The order of the low levels of Li₂H₂⁶⁺ (line with spacings R, 2R and R, R = 1.25 bohr)

Two electrons move in the continuum around fixed nuclei: Li(1), H(1), Li(2) and H(2) lie on a line in that order, with spacings R, 2R and R, where R = 1.25. In atomic units Ĥ = h₁ + h₂ + 1/r₁₂, with h = −∇²/2 − 3/r_Li(1) − 1/r_H(1) − 3/r_Li(2) − 1/r_H(2). Energies omit the nuclear repulsion, 2·3/1.25 + 3/2.5 + 1/3.75 + 9/3.75 + 3/5 ≈ 9.267. The point group is C∞v, of whose rotations about the z axis only multiples of 45° are used to sort the states. Levels are numbered 1¹Σ⁺, 2¹Σ⁺, … in each sector. How much of their order can be proved?

Bounds are rounded outwards (lower ones down, upper ones up). Gaps come from the printed numbers.

The states of h below −1.36 are counted by the eigenvalues above 1 of its Birman–Schwinger kernel. Expanding that in 2024 Sturmians, with a bound on the rest, shows that eigenvalue number 30 is at most 0.982, so there are only 29: 11×σ + 6×π + 2×δ + φ. Gaussian orbitals |i⟩ approximate those, and 5×σ + 2×π more allow for correlation. Bounds on their residuals prove h ≥ Σ eᵢ|i⟩⟨i| − 1.36(1 − P), where P projects on all 38. These are the main ones used below, with their radius about the centre of charge, their mean inverse distance from each kind of centre (which shows where they sit) and their e:

orbital | √⟨r²⟩ | ⟨1/r_Li(1)⟩ | ⟨1/r_H(1)⟩ | ⟨1/r_Li(2)⟩ | ⟨1/r_H(2)⟩ | e
1σ | 1.68 | 0.27 | 0.40 | 3.00 | 0.82 | −6.506
2σ | 2.21 | 2.97 | 0.85 | 0.27 | 0.20 | −6.333
3σ | 1.44 | 0.79 | 1.35 | 0.47 | 0.31 | −3.723
4σ | 2.62 | 0.29 | 0.40 | 0.91 | 1.32 | −3.213

Without repulsion a configuration has its bare energy, the sum of its e. A state with an electron outside P is only known to lie above −6.506 − 1.36 = −7.866, a ceiling on every bound from these orbitals. Bazley's projection restores part of the repulsion: by Cauchy–Schwarz, 1/r₁₂ is at least the operator that is (Q r₁₂ Q)⁻¹ on a set Q of configurations and 0 elsewhere, so that replacement lowers every level. Here Q holds all 1444 products, and the true Ĥ in the same space gives upper bounds (35 s). Each gap is relative to the level's distance below the one-electron ion at −6.504.

level | leading configuration (uncertified) | its bare energy | lower | upper | gap
1¹Σ⁺ | 1σ 2σ over 99% | −6.506 − 6.333 = −12.839 | −12.570 | −12.559 | 0.18%
1³Σ⁺ | 1σ 2σ over 99% | −6.506 − 6.333 = −12.839 | −12.570 | −12.559 | 0.18%
2¹Σ⁺ | (1σ)² 96% | −6.506 − 6.506 = −13.012 | −11.451 | −11.273 | 3.7%
3¹Σ⁺ | (2σ)² 96% | −6.333 − 6.333 = −12.666 | −11.115 | −10.950 | 3.7%
2³Σ⁺ | 1σ 3σ 97% | −6.506 − 3.723 = −10.229 | −9.811 | −9.800 | 0.33%
4¹Σ⁺ | 1σ 3σ 96% | −6.506 − 3.723 = −10.229 | −9.802 | −9.789 | 0.40%
3³Σ⁺ | 2σ 3σ 81% | −6.333 − 3.723 = −10.056 | −9.492 | −9.474 | 0.61%
5¹Σ⁺ | 2σ 3σ 57% | −6.333 − 3.723 = −10.056 | −9.445 | −9.417 | 0.96%
4³Σ⁺ | 2σ 4σ 79% | −6.333 − 3.213 = −9.546 | −9.263 | −9.244 | 0.69%

The same calculation puts every other level at −9.225 or above, so exactly 5·1 + 4·3 = 17 states lie lower, counting each level's spin and spatial degeneracy. The proved order is {1¹Σ⁺, 1³Σ⁺} < 2¹Σ⁺ < 3¹Σ⁺ < {2³Σ⁺, 4¹Σ⁺} < 3³Σ⁺ < 5¹Σ⁺ < 4³Σ⁺, with overlapping enclosures in braces. Repulsion puts 1³Σ⁺ below 2¹Σ⁺, although 1σ 2σ starts 0.173 above (1σ)².

Separate Temple–Lehmann bounds with correlated Gaussians narrow 1¹Σ⁺ to [−12.5598636, −12.5598347], 1³Σ⁺ to [−12.55983506, −12.55982518], 2¹Σ⁺ to [−11.28940, −11.28919] and 3¹Σ⁺ to [−10.96347, −10.96322].

Where one configuration makes up at least half of both a triplet and a singlet of the same symmetry, the best of these enclosures test Hund's rule. The means are those of the pure configuration in each spin:

configuration | levels | ⟨r₁₂⟩ | ⟨1/r₁₂⟩ | singlet − triplet | lower level
1σ 2σ | 1³Σ⁺, 1¹Σ⁺ | 3.77, 3.77 | 0.270, 0.271 | [−0.00003842, 0.00000036] | undecided
1σ 3σ | 2³Σ⁺, 4¹Σ⁺ | 2.54, 2.52 | 0.447, 0.470 | [−0.002, 0.022] | undecided
2σ 3σ | 3³Σ⁺, 5¹Σ⁺ | 1.85, 1.76 | 0.649, 0.801 | [0.029, 0.075] | triplet